Cutting an acyclic C₁₂H₁₄ non-Kekulé diradical into fragments: lower bounds in the Hubbard model

The molecule is C₁₂H₁₄, with the SMILES [CH2]C(=C)C=CC=CC=C([CH2])C=C. Its 12 carbons, numbered in that order, have one π orbital each, and the 11 bonds are 1–2–3, 4–5–…–10, 11–12, 2–4 and 9–11. The Hamiltonian is H = −t Σ hᵢⱼ + U Σ nᵢ↑nᵢ↓, where hᵢⱼ = Σσ (c†ᵢσ cⱼσ + h.c.) hops along a bond. Here t = 1 and U = 3, so energies are in units of t.

We bound E₀, the lowest energy of this finite lattice model with 12 π electrons, using interacting pieces of at most five atoms.

Bounds are rounded outwards (lower ones down, upper ones up), unless marked “about”. Gaps and percentages come from the printed numbers.

From above, the best determinant found, with Sᶻ = 1, gives −6.464 and a Lanczos vector of spin 1 over 853,776 determinants gives E₀ ≤ −7.499, with a hopping energy of −11.8. For a lower bound, put xᵢ = nᵢ − 1 and qᵢ = xᵢ²/2. Since Σxᵢ = 0, the on-site terms equal 3Σqᵢ. If H is cut into pieces, E₀ is at least the sum of their lowest eigenvalues, each taken over all electron numbers N and spins S (Anderson's bound).

Start with the bonds. Each term is shared equally among those of the 11 pieces that contain it. Like pieces share a row.

piece | how many | N, S | energy ≥
−h₁₂ + 3q₁ + q₂ | 3 | 2, 0 | −1.2361
−h₂₄ + q₂ + (3/2)q₄ | 3 | 2, 0 | −1.4704
−h₄₅ + (3/2)(q₄ + q₅) | 4 | 2, 0 | −1.3861
−h₁₁,₁₂ + (3/2)q₁₁ + 3q₁₂ | 1 | 2, 0 | −1.1697

So E₀ ≥ −3×1.2361 − 3×1.4704 − 4×1.3861 − 1.1697 = −14.8336. The pieces' ground states disagree: ⟨q₁₁⟩ is 0.127 in {11, 12} but 0.175 in {9, 11} (the symmetry-averaged trial state has 0.126). Moving a little of a term to the piece where it contributes the higher energy raises the sum.

The next table tunes the shares, then adds a free-electron piece that spans the whole graph (its minimum is −Σ|one-electron levels|), and then lets overlapping pieces trade terms Sᵢ·Sⱼ, xᵢxⱼ and longer hops that cancel in the sum. A piece that lies inside a larger one is dropped.

pieces | how many | atoms in each | equal | tuned | free piece | trades | gap/hopping energy | seconds
bonds | 11 | 2 | −14.834 | −14.770 | −11.403 | −11.403 | 33% | 0.9
stars (an atom and its neighbours) | 8 | 3–4 | −9.287 | −8.393 | −8.393 | −8.342 | 7.1% | 1.7
connected triples | 12 | 3 | −10.060 | −9.227 | −9.148 | −9.070 | 13% | 2.5
connected sets of four | 12 | 4 | −9.846 | −8.215 | −8.215 | −7.959 | 3.9% | 3.9
bonds with all their neighbours | 7 | 4–5 | −9.199 | −8.056 | −8.056 | −7.857 | 3.0% | 3.9

For the bonds with all their neighbours, the three steps remove 67%, 0% and 12% of the equal shares' gap. Without the free piece, the tuned bonds do worse than simply dropping U, which gives about −13.76.

Here is a whole certificate on the bonds with all their neighbours, with the shares from the column “tuned” rounded. One piece is left with no terms. A piece's slack is its mean in the trial state less its bound.

piece | copies | N, S | energy ≥ | slack
−(h₁₂ + h₂₃ + h₂₄) − 0.3h₄₅ + 3(q₁ + q₂ + q₃) + 2.1q₄ − 0.3q₅ | 1 | 5, 1/2 | −2.257 | 0.076
−0.7h₄₅ − 0.9h₅₆ − 0.2h₆₇ + 0.9q₄ + 3.4q₅ + 1.7q₆ − 0.2q₇ | 1 | 4, 0 | −1.410 | 0.182
−0.1h₅₆ − 0.5h₆₇ − 0.4h₇₈ − 0.1q₅ + q₆ + 1.7q₇ + 0.5q₈ | 1 | 4, 0 | −0.802 | 0.106
−0.3h₆₇ − 0.4h₇₈ − 0.1h₈₉ + 0.3q₆ + 1.4q₇ + q₈ − 0.1q₉ | 1 | 4, 0 | −0.624 | 0.088
−0.2(h₇₈ + h₉,₁₁) − 0.6h₈₉ − 0.5h₉,₁₀ + 0.1q₇ + 1.6(q₈ + q₁₀) + 1.5q₉ | 1 | 5, 1/2 | −1.042 | 0.099
−0.3h₈₉ − 0.5h₉,₁₀ − 0.8h₉,₁₁ − h₁₁,₁₂ − 0.1q₈ + 1.6q₉ + 1.4q₁₀ + 3(q₁₁ + q₁₂) | 1 | 4, 0 or 6, 0 | −1.942 | 0.027

So E₀ ≥ −2.257 − 1.410 − 0.802 − 0.624 − 1.042 − 1.942 = −8.077. The slacks add up to 0.578, which is this certificate's gap, and 31% of that lies in the piece on {4, 5, 6, 7}. The best entry in the table of all the cuts gives −7.857 ≤ E₀ ≤ −7.499.